Quantum Max Cut on a graph with 6 vertices and 6 edges

On 6 qubits, hᵢⱼ = (1 − SWAPᵢⱼ)/2 projects on a singlet. Bound the top eigenvalue λ of Σ hᵢⱼ over the 6 edges 1–2, 2–3, 2–5, 3–4, 3–5, 5–6.

Bounds are rounded outwards (lower ones down, upper ones up). Percentages come from the printed bounds, and the share of λ that the matching achieves is rounded down.

Any state's score bounds λ from below. A maximum cut, {1,3,6} | {2,4,5}, misses 2–5, and scores 5/2 as a product state. Singlets on the matching 1–2, 3–4, 5–6 leave 1/4 on the other edges, and score 3 + 3/4 = 3.75.

From above, a star of d edges has Σh ≤ (d+1)/2, so the positive parts of 2⟨h⟩ − 1 form a fractional matching. Its dual, yᵢ + yⱼ ≥ 1 with y = 1 on {1,3,5} (0 elsewhere), gives λ ≤ (6 + 3)/2 = 4.5.

Squares of Hermitian operators are nonnegative, and expand by h² = h and {hᵢⱼ, hᵢₖ} = (hᵢⱼ + hᵢₖ − hⱼₖ)/2. Images are under the 6 symmetries generated by (3 5)(4 6) and (1 4)(2 3).
  (10 − 8h₁₂ − 3(h₂₃ + h₂₅))² = 100 − 72h₁₂ − 34.5(h₂₃ + h₂₅) − 12(h₁₃ + h₁₅) − 4.5h₃₅, weight 2, 3 images
The weighted sum is ≥ 0, with constant 3×2×100 = 600. Dropping non-edges, each coefficient of −h should reach 147:
  1–2, 3–4, 5–6: 2×72 = 144, short by 3 each
  2–3, 2–5, 3–5: 2×2×34.5 + 2×4.5 = 147
Since h ≤ 1, λ ≤ (600 + 9)/147 < 4.1429.

Diagonalization certifies 3.99999 ≤ λ ≤ 4.00001. Measured from the lower end, the stars are 13% off and these squares 3.6%. At level k of a hierarchy, a semidefinite program finds the best sum of squares of degree-k polynomials in Paulis or swaps:
  Pauli level 1 (4 moments): λ ≤ 4.8751, 22% off
  swap level 1 (14 moments): λ ≤ 4.00001, <0.001% off
  Pauli level 2 (14 moments): λ ≤ 4.00001, <0.001% off
  swap level 2 (19 moments): λ ≤ 4.00001, <0.001% off

Total spin 3 scores 0. For each lower total spin S, the top eigenvalue, and its bound from swap level 1 with ⟨hS²⟩ = S(S+1)⟨h⟩ imposed:
  S = 2, irrep [5,1], dimension 6 − 1 = 5: x/2 ≈ 2.151, where x² − 5x + 3 = 0; bound 2.152
  S = 1, irrep [4,2], dimension 15 − 6 = 9: x/2 ≈ 3.264, where x³ − 12x² + 42x − 41 = 0; bound 3.456
  S = 0, irrep [3,3], dimension 20 − 15 = 5: 4; bound 4.001
Only S = 0 has a bound reaching λ.

By the printed squares alone, the matching achieves 3.75/4.1429 ≥ 90.5% of λ.